Spectral gap of a quantum graph with 14 vertices and 21 wires

The wires are AK, BD, CG, FH, GJ, IL, JK, JM of length 1; AB, AC, AE, AF, BE, CD, CH, DG, EF, FI, HI, KL, LN of length 2. The Hamiltonian is −d²/dx², with ψ continuous and outgoing slopes that add up to zero at each vertex, so λ₁ = 0. Bound the gap λ₂. Which wire's length matters most?

Bounds are rounded outwards (lower ones down, upper ones up). Percentages and ratios come from the printed bounds.

Cutting JM or LN disconnects the graph, so rearrangement compares it only with an interval of the same length 34 (Nicaise): λ₂ ≥ π²/1156 ≥ 0.00853.

From above, take ψ linear on each wire, with A = −2, B = −4, C = −3, D = −5, E = −2, F = 2, G = −4, H = 2, I = 6, J = −2, K = 0, L = 8, M = −2, N = 12.

wire | ℓ | ∫ψ′² | ∫ψ | ∫ψ²
AB | 2 | 2 | −6 | 56/3
AC | 2 | 1/2 | −5 | 38/3
AE | 2 | 0 | −4 | 8
AF | 2 | 8 | 0 | 8/3
AK | 1 | 4 | −1 | 4/3
BD | 1 | 1 | −9/2 | 61/3
BE | 2 | 2 | −6 | 56/3
CD | 2 | 2 | −8 | 98/3
CG | 1 | 1 | −7/2 | 37/3
CH | 2 | 25/2 | −1 | 14/3
DG | 2 | 1/2 | −9 | 122/3
EF | 2 | 8 | 0 | 8/3
FH | 1 | 0 | 2 | 4
FI | 2 | 8 | 8 | 104/3
GJ | 1 | 4 | −3 | 28/3
HI | 2 | 8 | 8 | 104/3
IL | 1 | 4 | 7 | 148/3
JK | 1 | 4 | −1 | 4/3
JM | 1 | 0 | −2 | 4
KL | 2 | 32 | 8 | 128/3
LN | 2 | 8 | 20 | 608/3
all | 34 | 219/2 | −1 | 558

With its mean removed, λ₂ ≤ (219/2)/(558 − (−1)²/34) = 3723/18971 ≤ 0.1963.

On all such functions, ∫ψ′² − 0.18∫ψ² has the diagonal (2.46, 1.7, 2.08, 1.7, 1.14, 2.08, 2.26, 1.7, 1.7, 2.82, 2.26, 1.7, 0.94, 0.38) and the off-diagonals −1.03 for ℓ = 1 and −0.56 for ℓ = 2. Of its pivots 2.46, 1.57, 1.94, 0.812, 0.373, 0.032, −90.7, 2.46, 1.57, 2.35, 2.02, 0.972, 0.427, 0.046, one is negative, so these functions' gap exceeds 0.18. The rest of a general ψ vanishes at the vertices, adds its energy without a cross term, and costs at least π²/4. By Cauchy–Schwarz, 1/λ₂ ≤ 1/0.18 + 4/π², so λ₂ ≥ 0.1677. Dividing the wires into equal elements, the same two arguments give:

length | nodes | lower | upper | width/upper | time
1 | 27 | 0.1828 | 0.1864 | 1.9% | 2 ms
1/2 | 61 | 0.18332 | 0.18419 | 0.47% | 3 ms
1/4 | 129 | 0.18344 | 0.18366 | 0.12% | 10 ms
1/8 | 265 | 0.183472 | 0.183526 | 0.029% | 50 ms

On a wire of length ℓ, a solution of energy k² is fixed by its end values, which allows an exact count. The number of levels below k² is Σ⌊kℓ/π⌋ plus the number of negative Gaussian pivots of the vertex matrix with diagonal Σ cot kℓ and off-diagonals −1/sin kℓ.

Here every kℓ is below π, so only the pivots count.

k | pivots, A to N | count
0.42834 | 5.66, 3.61, 4.45, 1.79, 0.647, −1.99, 14.8, 4.93, 3.41, 5.37, 4.53, 2.09, 0.947, 6.6×10⁻⁵ | 1
0.42835 | 5.66, 3.61, 4.45, 1.79, 0.647, −1.99, 14.8, 4.93, 3.41, 5.37, 4.53, 2.09, 0.947, −1.7×10⁻⁵ | 2

The count alone gives 0.1834751 ≤ λ₂ ≤ 0.1834838, and its lower bound is 22 times the first one.

Shortening a wire cannot lower λ₂. Here each in turn loses a length of 1/2.

wire | trial ψ at its vertices | new λ₂ ≥ | new λ₂ ≤ | change of midpoint
KL | 0, 8 | 0.20125 | 0.20126 | +9.7%
CH | −3, 2 | 0.18940 | 0.18941 | +3.2%
AF | −2, 2 | 0.18614 | 0.18615 | +1.5%
EF | −2, 2 | 0.18697 | 0.18698 | +1.9%
FI | 2, 6 | 0.19111 | 0.19112 | +4.2%
HI | 2, 6 | 0.19053 | 0.19054 | +3.8%
LN | 8, 12 | 0.20368 | 0.20369 | +11%
AB | −2, −4 | 0.18661 | 0.18662 | +1.7%
AK | −2, 0 | 0.18713 | 0.18714 | +2.0%
BE | −4, −2 | 0.18634 | 0.18635 | +1.6%
CD | −3, −5 | 0.18692 | 0.18693 | +1.9%
GJ | −4, −2 | 0.18675 | 0.18676 | +1.8%
IL | 6, 8 | 0.19412 | 0.19413 | +5.8%
JK | −2, 0 | 0.18793 | 0.18794 | +2.4%
AC | −2, −3 | 0.18483 | 0.18484 | +0.74%
BD | −4, −5 | 0.18690 | 0.18691 | +1.9%
CG | −3, −4 | 0.18524 | 0.18525 | +0.96%
DG | −5, −4 | 0.18689 | 0.18690 | +1.9%
AE | −2, −2 | 0.18419 | 0.18420 | +0.39%
FH | 2, 2 | 0.18412 | 0.18413 | +0.35%
JM | −2, −2 | 0.18405 | 0.18406 | +0.31%

Among these, the largest rise is 11%, for LN.